N-representability conditions along a potential curve: starting from 6 electrons in 5 orbitals of the molecule C₃H₇F (SMILES CCCF)

We compare three geometries.
A. The molecule C₃H₇F (SMILES CCCF, with its heavy atoms numbered from the left). Bond lengths in Å: C1–C2 1.52; C2–H9 1.09.
B. The molecule C₃H₇F, with its C1–C2 bond stretched from 1.52 to 1.80 Å. Bond lengths in Å: C2–H9 1.09.
C. The molecule C₃H₇F, with its C1–C2 bond stretched from 1.52 to 3.20 Å. Bond lengths in Å: C2–H9 1.09.

We keep 6 electrons in 5 atom-centred combinations of RHF/cc-pVDZ orbitals, and freeze the other 28. They are 1 = sp(C2→H9), 2 = s(H9), 3 = p(F), 4 = sp(C1→C2), 5 = sp(C2→C1).

H = Σ h_pq E_pq + ½ Σ (pq|rs)(E_pq E_rs − δ_qr E_ps), where E_pq = a_p†a_q + b_p†b_q, and a and b annihilate up and down electrons. Our bounds are for this finite model, defined by these rounded integrals, with h_pq = h_qp, (pq|rs) = (qp|rs) = (rs|pq) and all others zero. Repulsion integrals under 4 were replaced by their mean field. All energies are in millihartree. H leaves out the nuclear repulsion and the frozen electrons' energy, which change with the geometry, so only the gaps can be compared between geometries. Each integral is given at A/B/C.
h11 = −2362/−2302/−2136, h22 = −1906/−1873/−1782, h33 = −2294/−2284/−2251, h44 = −1871/−1706/−1182, h55 = −2333/−2232/−1925, h12 = −408/−414/−425, h13 = −3/−2/0, h14 = −62/−41/5, h15 = −108/−101/−39, h23 = −3/−4/−4, h24 = −42/−32/−9, h25 = −56/−36/32, h34 = −5/−9/−5, h35 = 13/20/30, h45 = −456/−276/−23
(11|11) = 802/804/811, (11|22) = 496/498/500, (11|33) = 222/221/218, (11|44) = 369/322/189, (11|55) = 650/624/560, (22|22) = 796/798/799, (22|33) = 200/200/200, (22|44) = 260/235/157, (22|55) = 376/369/349, (33|33) = 888/888/887, (33|44) = 155/145/111, (33|55) = 209/208/207, (44|44) = 783/716/556, (44|55) = 491/418/228, (55|55) = 799/734/574
(12|12) = 16/16/16, (14|14) = 4/0/0, (15|15) = 66/62/54, (25|25) = 6/7/7, (45|45) = 15/12/7
(11|12) = 0/4/7, (11|13) = −4/−4/0, (11|14) = 17/11/0, (11|15) = 30/24/7, (11|25) = 8/5/0, (11|35) = 6/6/4, (11|45) = −8/−15/−25, (22|12) = 29/29/28, (22|14) = 12/9/0, (22|15) = 24/16/0, (22|24) = 0/0/−8, (22|25) = −18/−22/−31, (22|45) = 0/−4/−8, (33|14) = 5/4/0, (33|15) = −13/−14/−15, (33|25) = 0/0/−5, (33|34) = −4/0/0, (33|35) = 4/4/0, (44|12) = −7/−5/0, (44|14) = −18/−10/0, (44|15) = 21/22/10, (44|24) = −6/0/0, (44|25) = 13/12/7, (44|35) = 4/0/0, (44|45) = 19/5/−16, (55|12) = −24/−20/−12, (55|14) = 4/0/0, (55|15) = 26/29/19, (55|25) = 20/19/13, (55|35) = 8/7/0, (55|45) = 18/4/−15
(12|15) = 7/5/0, (12|25) = 0/0/−4, (14|15) = 0/−5/−6, (15|25) = −6/−4/0, (15|45) = 5/4/0

We want one set of conditions that bounds the energy E of the lowest singlet well at all three geometries. Which are needed where? The variational 2-RDM (two-electron reduced density matrix) lower bound, or bootstrap, is a semidefinite program. Its unknowns are the one- and two-body moments (expectation values), and it minimizes ⟨H⟩ under conditions that the true state meets. The moments that it finds, the minimizer, need not be those of any state. They can be taken real, and averaged over spin rotations. We start with the sum rules ⟨N⟩ = 6, ⟨E_pq N⟩ = 6⟨E_pq⟩ and ⟨S²⟩ = 0, and with ⟨O†O⟩ ≥ 0 for every O that removes two electrons (the P condition), adds two (Q) or moves one (G). At each step we try further conditions, going on to larger ones, up to a limit, if none gains much. We shortlist them by their results, and from that list keep the cheapest that lowers the largest gap at least nine tenths as much as the best.

For orbital 1, say, α1 = a1†a1, β1 = b1†b1, α1′ = 1 − α1, n1 = E11, m1 = 2 − n1, q1 = n1 − 1, S1 is its spin, and s1 projects on single occupation. Numbers are computed in floating point unless they are called proved. Proved bounds are rounded outwards. Unproved energies and gains can be off by 1 in their last digit, as we round them so that they add up. Working uses the printed numbers, an expectation value given without working uses the unrounded moments, and a 0 may be a small number rounded.

The upper bounds come from trial states. Their main configurations are given as the number of electrons in each orbital, with their weights rounded down.
At A, the lowest singlet eigenvector is at −9433.210, with 11211 33.9%, 20211 14.7%, 11202 12.2%, 11220 12.0%, 02211 9.4%, 20220 5.9%.
At B, the lowest singlet eigenvector is at −8942.168, with 11211 36.5%, 20211 15.9%, 11202 10.9%, 11220 10.5%, 02211 10.0%, 20220 5.5%.
At C, the lowest singlet eigenvector is at −7955.958, with 11211 50.9%, 20211 23.0%, 02211 13.5%, 11202 3.6%, 11220 3.0%, 20220 1.9%.

Step 1. P, Q and G leave gaps of 0.878, 1.049 and 1.668.

We look at A. We show a few of the moments, rounded, in units of 10⁻⁵. We mostly pick ones that differ a lot from the trial state's, or that a test below depends on.
moment | meaning | trial state | minimizer
S1·S2 | spin correlation of sp(C2→H9) and s(H9) | −43685 | −43918
S1·S4 | spin correlation of sp(C2→H9) and sp(C1→C2) | −1004 | −1145
S1·S5 | spin correlation of sp(C2→H9) and sp(C2→C1) | 943 | 1128
S2·S4 | spin correlation of s(H9) and sp(C1→C2) | 956 | 1132
S2·S5 | spin correlation of s(H9) and sp(C2→C1) | −999 | −1139
E51² | a pair from sp(C2→H9) to sp(C2→C1) | −650 | −1050
E21E51 | electrons from sp(C2→H9) to s(H9) and from sp(C2→H9) to sp(C2→C1) | −232 | −607
Against the trial state, the minimizer changes the terms of H that move no electrons by −1.67. Among the others, it saves most on moving a pair from sp(C2→H9) to sp(C2→C1) (−0.26).

To find the numbered tests, we scan thousands of simple inequalities at the minimizer, and pick a few that it breaks, favouring short ones with a large estimated gain. For contrast, we sometimes add one that it meets.

(1) The spin of sp(C2→H9) can couple to s(H9) only while that holds one electron, and S1·S2 is −¾ in a singlet and ¼ in a triplet. So S1·S2 ≥ −¾ s2.
⟨¾ s2 + S1·S2⟩ = ¾(58568) + (−43918) = 8, so it holds. The trial state gives 43.

Erdahl's T1 condition is ⟨O†O + OO†⟩ ≥ 0 for any sum O of products of three annihilators. The three-body terms cancel.
(2) This tests the amplitude for moving two electrons from s(H9) and sp(C1→C2) to sp(C2→H9) and sp(C2→C1) with the T1 operators u = a1a2b5, v = b1a2a5 and w = a2b2a4, writing (u,v) for ⟨u†v + vu†⟩.
(u,u) = ⟨α1α2β5 + α1′α2′β5′⟩ = ⟨1 − α1 − α2 − β5 + α1α2 + α1β5 + α2β5⟩ = 7
(v,v) = ⟨β1α2α5 + β1′α2′α5′⟩ = ⟨1 − β1 − α2 − α5 + β1α2 + β1α5 + α2α5⟩ = 28526
(w,w) = ⟨α2β2α4 + α2′β2′α4′⟩ = ⟨1 − α2 − β2 − α4 + α2β2 + α2α4 + β2α4⟩ = 19546
(u,v) = ⟨−a1†b5†b1a5⟩ = 752
(u,w) = ⟨a1†b5†b2a4⟩ = −505
(v,w) = ⟨−a5†b1†b2a4⟩ = −23047
For O = 12u − v − w, (O,O) = 144(7) + 28526 + 19546 − 24(752) − 24(−505) + 2(−23047) = −2942, which is impossible. The trial state gives 2751. Mixing in 2942/5693 ≈ 52% of the trial state would repair it, so alone it can close at most that much of the gap.

We look at B. The unit is now 10⁻⁴.
moment | meaning | trial state | minimizer
S1·S2 | spin correlation of sp(C2→H9) and s(H9) | −4360 | −4388
S1·S5 | spin correlation of sp(C2→H9) and sp(C2→C1) | 120 | 155
S2·S4 | spin correlation of s(H9) and sp(C1→C2) | 118 | 155
E51² | a pair from sp(C2→H9) to sp(C2→C1) | −66 | −113
E21E51 | electrons from sp(C2→H9) to s(H9) and from sp(C2→H9) to sp(C2→C1) | 92 | 43
Against the trial state, the minimizer changes the terms of H that move no electrons by −2.02. Among the others, it saves most on moving a pair from sp(C2→H9) to sp(C2→C1) (−0.29).

(3) This tests the amplitude for moving two electrons from sp(C2→H9) and sp(C1→C2) to s(H9) and sp(C2→C1) with the T1 operators u = a1a2b5, v = a1b1a4 and w = a1b2a5.
(u,u) = ⟨α1α2β5 + α1′α2′β5′⟩ = ⟨1 − α1 − α2 − β5 + α1α2 + α1β5 + α2β5⟩ = 0
(v,v) = ⟨α1β1α4 + α1′β1′α4′⟩ = ⟨1 − α1 − β1 − α4 + α1β1 + α1α4 + β1α4⟩ = 2204
(w,w) = ⟨α1β2α5 + α1′β2′α5′⟩ = ⟨1 − α1 − β2 − α5 + α1β2 + α1α5 + β2α5⟩ = 3029
(u,v) = ⟨−a2†b5†b1a4⟩ = −70
(u,w) = ⟨−a2†b5†b2a5⟩ = −104
(v,w) = ⟨a5†b2†b1a4⟩ = 2503
For O = 11u − v + w, (O,O) = 121(0) + 2204 + 3029 − 22(−70) + 22(−104) − 2(2503) = −521, which is impossible. The trial state gives 139. So alone it can close at most 521/660 ≈ 79% of the gap.

We look at C.
moment | meaning | trial state | minimizer
S1·S2 | spin correlation of sp(C2→H9) and s(H9) | −4333 | −4378
S1·S5 | spin correlation of sp(C2→H9) and sp(C2→C1) | 197 | 313
S2·S4 | spin correlation of s(H9) and sp(C1→C2) | 180 | 297
E21² | a pair from sp(C2→H9) to s(H9) | 4009 | 3975
E41E51 | electrons from sp(C2→H9) to sp(C1→C2) and from sp(C2→H9) to sp(C2→C1) | 48 | 329
Against the trial state, the minimizer changes the terms of H that move no electrons by −3.16. Among the others, it saves most on moving two electrons from sp(C2→H9) to sp(C1→C2) and sp(C2→C1) (−0.34).

(4) This tests the spins and occupations of sp(C2→H9), s(H9) and sp(C2→C1) with the T1 operators u = a1a2b5, v = a1a4b4 and w = b1a2a5.
(u,u) = ⟨α1α2β5 + α1′α2′β5′⟩ = ⟨1 − α1 − α2 − β5 + α1α2 + α1β5 + α2β5⟩ = 0
(v,v) = ⟨α1α4β4 + α1′α4′β4′⟩ = ⟨1 − α1 − α4 − β4 + α1α4 + α1β4 + α4β4⟩ = 650
(w,w) = ⟨β1α2α5 + β1′α2′α5′⟩ = ⟨1 − β1 − α2 − α5 + β1α2 + β1α5 + α2α5⟩ = 2710
(u,v) = ⟨a2†b5†b4a4⟩ = −17
(u,w) = ⟨−a1†b5†b1a5⟩ = 208
(v,w) = 0
For O = 20u + v − w, (O,O) = 400(0) + 650 + 2710 + 40(−17) − 40(208) − 2(0) = −5640, which is impossible. The trial state gives 652.

T2 is like T1, but for products of a creator followed by two annihilators. T2′ extends T2 by letting each of its two squares add its own single annihilators, on any of the same orbitals, to O. Braces limit O to some orbitals. Three sets in braces give the orbitals for each of O's three factors. We can ask that a few orbitals have a positive reduced density matrix, with only the electron numbers and spins that the other orbitals can complete. Its higher moments are new unknowns, shared with any other condition on those orbitals.
A condition's cost is its number of Lagrange multipliers: one for an equation or inequality, and r(r + 1)/2 for each spin block with r rows, which makes 1000 for P, Q and G. Its gain is the rise in the bound when we add it and solve again.
To search for good orbitals for a type of condition, we estimate the gains of many choices at one geometry, solve with up to three of the most promising, and list the best at that geometry. Other candidates may just take the orbitals of a numbered test. In all we solve with 21 conditions, and list 11.
condition | cost | gain at A | gain at B | gain at C | largest gap
(2) alone | 1 | 0.107 | 0.327 | 0.413 | 1.255
(3) alone | 1 | 0.114 | 0.301 | 0.447 | 1.221
(3) with any coefficients | 6 | 0.138 | 0.399 | 0.837 | 0.831
density matrix of {1,2} | 15 | 0.000 | 0.001 | 0.000 | 1.668
T1 on {1}{2,4}{4,5} | 34 | 0.264 | 0.297 | 0.851 | 0.817
T1 on {1,2,5} | 37 | 0.238 | 0.337 | 1.017 | 0.712
T1 on {1}{1,5}{2,4,5} | 39 | 0.428 | 0.519 | 1.067 | 0.601
T2 on {2,5}†{2}{1,4} | 46 | 0.262 | 0.317 | 0.264 | 1.404
T2 on {1,2}†{4}{1,2} | 46 | 0.081 | 0.253 | 0.683 | 0.985
(4) for every choice of orbitals | 120 | 0.000 | 0.000 | 0.714 | 1.049
T2′ on {1,2}†{5}{1,2,5} | 146 | 0.192 | 0.286 | 0.832 | 0.836
We keep T1 on {1}{1,5}{2,4,5}, and the gaps become 0.450, 0.530 and 0.601.

Step 2. The largest gap is at C.
moment | meaning | trial state | minimizer
q1q5 | excess electrons in sp(C2→H9) times excess electrons in sp(C2→C1) | −125 | −156
S2·S4 | spin correlation of s(H9) and sp(C1→C2) | 180 | 194
S2·S5 | spin correlation of s(H9) and sp(C2→C1) | −209 | −223
E54 | an electron from sp(C1→C2) to sp(C2→C1) | 6416 | 6434
E52m2 | an electron from s(H9) to sp(C2→C1), times holes in s(H9) | −216 | −230

(5) This tests the amplitude for moving an electron from s(H9) to sp(C2→C1) with the T1 operators u = a1a2b5, v = a1a2b2 and w = b1a2a5.
(u,u) = ⟨α1α2β5 + α1′α2′β5′⟩ = ⟨1 − α1 − α2 − β5 + α1α2 + α1β5 + α2β5⟩ = 9
(v,v) = ⟨α1α2β2 + α1′α2′β2′⟩ = ⟨1 − α1 − α2 − β2 + α1α2 + α1β2 + α2β2⟩ = 4
(w,w) = ⟨β1α2α5 + β1′α2′α5′⟩ = ⟨1 − β1 − α2 − α5 + β1α2 + β1α5 + α2α5⟩ = 2749
(u,v) = ⟨−b5†b2 + b5†b2α1 + b5†b2α2⟩ = 0
(u,w) = ⟨−a1†b5†b1a5⟩ = 140
(v,w) = ⟨−a5†b1†b2a1⟩ = −69
For O = 13u − 11v − w, (O,O) = 169(9) + 121(4) + 2749 − 286(0) − 26(140) + 22(−69) = −404, which is impossible. The trial state gives 500. So alone it can close at most 404/904 ≈ 45% of the gap.

Doublet or quartet limits O to that spin.
We solve with 13 conditions, and list 7.
condition | cost | gain at A | gain at B | gain at C | largest gap
(5) alone | 1 | 0.000 | 0.000 | 0.007 | 0.594
T1 on {1}{2}{2,5} | 7 | 0.000 | 0.000 | 0.008 | 0.593
density matrix of {1,2} | 15 | 0.000 | 0.000 | 0.000 | 0.601
quartet T1 | 55 | 0.000 | 0.000 | 0.000 | 0.601
density matrix of {1,2,5} | 91 | 0.339 | 0.357 | 0.230 | 0.371
T2 on {2,5}†{1,2}{1,5} | 126 | 0.010 | 0.004 | 0.026 | 0.575
T1 on {1,5}{1,2,5}{2,4,5} | 146 | 0.339 | 0.376 | 0.284 | 0.317
We keep T1 on {1,5}{1,2,5}{2,4,5}, and the gaps become 0.111, 0.154 and 0.317.

Step 3. The largest gap is at C.
moment | meaning | trial state | minimizer
S1·S4 | spin correlation of sp(C2→H9) and sp(C1→C2) | −213 | −201
S2·S4 | spin correlation of s(H9) and sp(C1→C2) | 180 | 170
S2·S5 | spin correlation of s(H9) and sp(C2→C1) | −209 | −197
E53 | an electron from p(F) to sp(C2→C1) | −649 | −661
E54 | an electron from sp(C1→C2) to sp(C2→C1) | 6416 | 6425

We solve with 12 conditions, and list 5.
condition | cost | gain at A | gain at B | gain at C | largest gap
density matrix of {1,2} | 15 | 0.000 | 0.000 | 0.000 | 0.317
T1 on {1,4,5} | 37 | 0.000 | 0.003 | 0.004 | 0.313
density matrix of {1,4,5} | 91 | 0.060 | 0.077 | 0.201 | 0.116
T2′ on {1,2}†{4,5}{4,5} | 139 | 0.000 | 0.000 | 0.005 | 0.312
T1 on {4,5}{1,2,5}{1,4,5} | 146 | 0.057 | 0.074 | 0.187 | 0.130
We keep the density matrix of {1,4,5}, and the gaps become 0.051, 0.077 and 0.116.

The non-parallelity error, the largest gap less the smallest, has gone from 0.790 to 0.065. For comparison, P, Q and G would leave 0.026, 0.040 and 0.070 with all of T1 at a cost of 875, or 0.000, 0.000 and 0.000 with all of T2′ at a cost of 10455.

For the conditions that we kept, the Lagrange multipliers write H as a constant plus terms with nonnegative expectation values (a sum-of-squares certificate, too long to print). Rounding them and the trial states, checking in exact arithmetic and rounding the result outwards proves −9433.261 ≤ E(A) ≤ −9433.209, −8942.245 ≤ E(B) ≤ −8942.167 and −7956.075 ≤ E(C) ≤ −7955.958.
Evaluating the certificate in the trial state shows where the remaining gap at C is, rounded so as to add up: 0.003 in P, 0.011 in Q, 0.031 in G, 0.063 in T1 on {1,5}{1,2,5}{2,4,5} and 0.008 in the density matrix of {1,4,5}. The other condition has under 0.001.